Temple's bound or Lehmann's? 6 electrons in 5 orbitals of thioacetone with its C2–S bond stretched to 2.80 Å

Thioacetone (C₃H₆S, SMILES CC(C)=S, with its heavy atoms numbered from the left), with its C2–S bond stretched from 1.62 to 2.80 Å. Its heavy atoms lie in the yz plane. We keep 6 electrons in 5 localized RHF/cc-pVDZ orbitals, and freeze the other 34. Filled in the mean field: 1 = σ(C2–S), 2 = px(S), 3 = py(S). Empty: 4 = px(C2), 5 = σ*(C2–S).
H = Σ h_pq E_pq + ½ Σ (pq|rs) (E_pq E_rs − δ_qr E_ps), where E_pq = a†_p↑ a_q↑ + a†_p↓ a_q↓. It is defined by these rounded integrals, in millihartree, with h_pq = h_qp and (pq|rs) = (qp|rs) = (rs|pq). Any others are small, and are set to zero.
h11 = −1986, h22 = −2060, h33 = −2061, h44 = −1514, h55 = −2049, h15 = 120, h24 = 27
(11|11) = 576, (11|22) = 235, (11|33) = 234, (11|44) = 502, (11|55) = 313, (22|22) = 463, (22|33) = 413, (22|44) = 181, (22|55) = 396, (33|33) = 466, (33|44) = 178, (33|55) = 397, (44|44) = 603, (44|55) = 246, (55|55) = 436
(12|12) = 4, (13|13) = 3, (14|14) = 61, (15|15) = 69, (23|23) = 26, (24|24) = 3, (25|25) = 24, (35|35) = 24, (45|45) = 8
(11|15) = 110, (11|24) = 17, (22|15) = −61, (22|24) = −22, (33|15) = −62, (33|24) = −18, (44|15) = 116, (44|24) = 24, (55|15) = −44, (55|24) = −12
(12|14) = 7, (12|25) = −8, (12|45) = 2, (13|35) = −8, (14|45) = 21, (15|24) = 11, (23|34) = −2, (25|45) = −2

The aim is a narrow proved window on the lowest singlet level of one symmetry. The exact low levels and their states were computed first, by diagonalization. No proof relies on them, but they were used to pose the problem, and help to choose the symmetry, where to start, which bounds to try or keep and when to stop. A ket such as |ud2ud⟩ is the normalized, spin-adapted configuration with those occupations n1, n2, …, where u and d are single electrons that raise and lower the running spin by ½ (Condon–Shortley phases, creators in orbital order). Numbers are shown rounded, so 0.00 need not be exactly zero, and bounds are rounded outwards. Any number whose inputs aren't all shown comes from unrounded values, and a list of the lowest or largest may stop within a tie.

Setting up
Every term of H conserves the parity of n3 and of n2 + n4. E₁ ≤ E₂ ≤ … are the levels of H on the 18 singlet configurations of 6 electrons with n3 even and n2 + n4 even.
Measure energies from ⟨22200|H|22200⟩ = 2h11 + 2h22 + 2h33 + (11|11) + (22|22) + (33|33) + 4(11|22) + 4(11|33) + 4(22|33) − 2(12|12) − 2(13|13) − 2(23|23) = −2·1986 − 2·2060 − 2·2061 + 576 + 463 + 466 + 4·235 + 4·234 + 4·413 − 2·4 − 2·3 − 2·26 = −7247. The mean field of |22200⟩, F_pq = h_pq + Σ_r n_r [(pq|rr) − ½(pr|rq)], has F11 = −479, F22 = −331, F33 = −330, F44 = 144 and F55 = 46, with the rest at most 2 in size.
The lowest diagonal energies:
  |22200⟩ at 0
  ⟨22002|H|22002⟩ = 2F55 − 2F33 + (33|33) + (55|55) − 4(33|55) + 2(35|35) = 2·46 + 2·330 + 466 + 436 − 4·397 + 2·24 = 114 (py(S)² → σ*²)
  ⟨20202|H|20202⟩ = 2F55 − 2F22 + (22|22) + (55|55) − 4(22|55) + 2(25|25) = 2·46 + 2·331 + 463 + 436 − 4·396 + 2·24 = 117 (px(S)² → σ*²)
  |ud2ud⟩ at 179.5, |2u2d0⟩ at 300

A trial state for E₁
Let ψ be the normalized lowest state in a trial space of selected configurations, with the mean μ (an upper bound), the residual r = (H − μ)ψ and the variance σ² = |r|². Select |22200⟩. Then μ = 0.0 and σ² = 10100. Adding a configuration f, with residual r and Δ = H_ff − μ, should lower μ by the second-order gain √(Δ²/4 + r²) − Δ/2 ≈ r²/Δ. Each addition cancels its share of σ², but brings new residuals.
Candidates to add:
  |22002⟩: r = 24, Δ = 114, gain 4.8, share 6%
  |20202⟩: r = 24, Δ = 117, gain 4.7, share 6%
  |uu2dd⟩: r = 19, Δ = 312.5, gain 1.2, share 4%
  |ud2ud⟩: r = −11, Δ = 179.5, gain 0.67, share 1%
  |02220⟩ (σ² → px(C2)²): r = 61, Δ = 539, gain 6.8, share 37%
  |02202⟩ (σ² → σ*²): r = 69, Δ = 948, gain 5.0, share 47%
Add all but |uu2dd⟩ and |ud2ud⟩, the best four of these for μ. Then μ = −18.5 and σ² = 830. If the first level is E and the second is at least β > μ, then ⟨(H − E)(H − β)⟩ ≥ 0 gives Temple's bound E ≥ μ − σ²/(β − μ), whose last term is the loss.

How many states to follow
The eigenvalues θ₁ ≤ θ₂ ≤ … of H in a trial space of selected configurations (Ritz values) bound the levels from above. Their unit vectors φ_k, with the largest coefficient positive, have residuals r_k = (H − θ_k)φ_k outside that space. Select |22200⟩, |22002⟩, |ud2ud⟩, |2u2d0⟩, |20202⟩, |02220⟩, |02202⟩ and |uu2dd⟩. Their matrix's lower triangle:
  |22200⟩: 0
  |22002⟩: 24, 114
  |ud2ud⟩: −11, 0, 179.5
  |2u2d0⟩: −2.8, 0, −146, 300
  |20202⟩: 24, 26, 4, −2.8, 117
  |02220⟩: 61, 0, 4, −9.9, 0, 539
  |02202⟩: 69, 3, −7, 0, 4, 8, 948
  |uu2dd⟩: 19, 0, 11, 181, 0, 0, 19, 312.5
The lowest Ritz values are −23.5, 33.0, 89.4 and 148.3, and |r₁|² = 1030. As no β can pass θ₂, Temple's bound for φ₁ must lose at least 1030/56.5 = 18. Lehmann's bound is Temple's for m states at once. If level m + 1 is at least β > θ_m, then levels 1 to m are at least the eigenvalues, in order, of the matrix L_kl = θ_k δ_kl − r_k·r_l/√((β − θ_k)(β − θ_l)).
Up to E₅, the exact levels have gaps of over 25 above E₁, E₂, E₃ and E₄. A proof was sought for each. To show Lehmann's bound, the gap above E₂ was picked, by comparing the results for two or more states, leaving out any that needed a longer proof. So follow two states.

A lower bound on E₃
The bootstrap with a penalty was tried first, without success. Gershgorin's theorem, with positive weights w, comes from a square (w_g c_f ± w_f c_g)² in the amplitudes of each two coupled configurations. Outside a chosen model space, it puts H above the diagonal matrix G_f = H_ff − R_f/w_f, with R_f = Σ |H_fg| w_g over the others outside. If the model space has m configurations, then by min-max level m + 1 is at least the lowest row G_f.
Take |22200⟩ and |2u2d0⟩ as the model space. Equal weights give:
  |22002⟩: 114 − (61 to |02022⟩ + 29.7 to |u202d⟩ + 26 to |20202⟩ + 39.5 to 5 others) = −42.2
  |20202⟩: 117 − (61 to |00222⟩ + 30 to |u022d⟩ + 26 to |22002⟩ + 40 to 6 others) = −40
The other 14 rows are at least −1. So E₃ ≥ −43. No weights can lift every row above a configuration's second-order energy, the lowest root of t = H_ff − Σ H_fg²/(H_gg − t), since each neighbour g needs w_g ≥ |H_fg| w_f/(H_gg − t). The lowest root, for |22002⟩, is t = 114 − 26²/(117 − t) − 61²/(725 − t) − 30²/(891 − t) − … = 85. The true limit for weights is 72 (computed), the lowest level outside the model space if every coupling is made negative. To reach a target t, start at w = 1 and keep raising each weight to the first whole number above R_f/(H_ff − t).
Take the target t = 70, which bisection finds to be the highest multiple of 5 that weights of up to 99 reach. Five rows fall short, the worst needing 156/44 = 3.5 for |22002⟩, 157/47 = 3.3 for |20202⟩ and 350/280 = 1.25 for |u220d⟩. The weights settle at 65 for |22002⟩ and |20202⟩; 12 for |ud2ud⟩ and |00222⟩; 11 for |u220d⟩, |02022⟩ and |u022d⟩; 3 to 9 for 8 more; 1 elsewhere. For example:
  |22002⟩: 114 − (26·65 to |20202⟩ + 61·11 to |02022⟩ + 489 to 6 others)/65 = 70
  |20202⟩: 117 − (26·65 to |22002⟩ + 61·12 to |00222⟩ + 621 to 7 others)/65 = 70
So E₃ ≥ 70.

Trial states for E₁
Select |22200⟩, |22002⟩, |ud2ud⟩, |2u2d0⟩, |20202⟩, |02220⟩, |02202⟩ and |uu2dd⟩, and follow two states. Then θ = (−23.5, 33.0) and |r|² = (1030, 4230). Here φ₁ = 0.93|22200⟩ + 0.18|ud2ud⟩ + 0.17|2u2d0⟩ − 0.15|uu2dd⟩ + …; φ₂ = 0.62|ud2ud⟩ + 0.61|2u2d0⟩ − 0.40|uu2dd⟩ − 0.27|22200⟩ + …. With β = 70, L11 = −23.49 − 1030/93.5 = −35, L22 = 33.0 − 4230/37.0 = −81 and L12 = −1620/√(93.5·37.0) = −28. Its eigenvalues give E₁ ≥ −95 and E₂ ≥ −22. From here, aim for a window of at most 2 on E₁.
Large residuals:
  |2u0d2⟩: H_ff = 574, r₁ = 0.01, r₂ = 0.61·24 − 0.40·9.8 − 0.62·5.7 + 0.064·14 + … = 8.0
  |20220⟩: H_ff = 1298, r₁ = 7.7, r₂ = 0.61·62 − 0.40·19 − 0.62·7 − 0.27·3 + … = 26
  |u220d⟩: H_ff = 350, r₁ = 20, r₂ = 0.62·28 + 0.61·20 + 0.40·27 − 0.033·218 + … = 36
  |u022d⟩: H_ff = 887, r₁ = 1.9, r₂ = −0.62·23 + 0.61·22 − 0.40·18 − 0.047·30 + … = −10
  |0u2d2⟩: H_ff = 487, r₁ = 15, r₂ = 0.61·69 + 0.62·25 − 0.40·28 − 0.033·72 + … = 44
  |00222⟩: H_ff = 724, r₁ = −0.13·61 − 0.15·19 − 0.099·24 − 0.18·11 + … = −15, r₂ = −11
This step's goal is to bring the window on E₁ below 1.8. Steps of fewer configurations were tried first, but the best of each size falls short of that. Add all but |2u0d2⟩ and |u022d⟩, the best four of these for the window on E₁. Then θ = (−25.73, 23.70) and |r|² = (107, 505). With β = 70, L11 = −25.729 − 107/95.7 = −26.85, L22 = 23.70 − 505/46.3 = 12.8 and L12 = 110/√(95.7·46.3) = 1.65. Its eigenvalues give E₁ ≥ −26.92 and E₂ ≥ 12.8.

Result
Here φ₁ = 0.91|22200⟩ + 0.23|ud2ud⟩ + 0.21|2u2d0⟩ − 0.17|uu2dd⟩ + …; φ₂ = 0.59|2u2d0⟩ + 0.59|ud2ud⟩ − 0.37|uu2dd⟩ − 0.34|22200⟩ + ….
So E₁ lies in [−26.92, −25.72], a window of 1.2. Also E₂ lies in [12.8, 23.7]. Diagonalization gives E₁ = −25.93, E₂ = 22.8 and E₃ = 77 (computed). Even with the exact E₂ as β, Temple's bound for φ₁ would lose 107/49 = 2.2.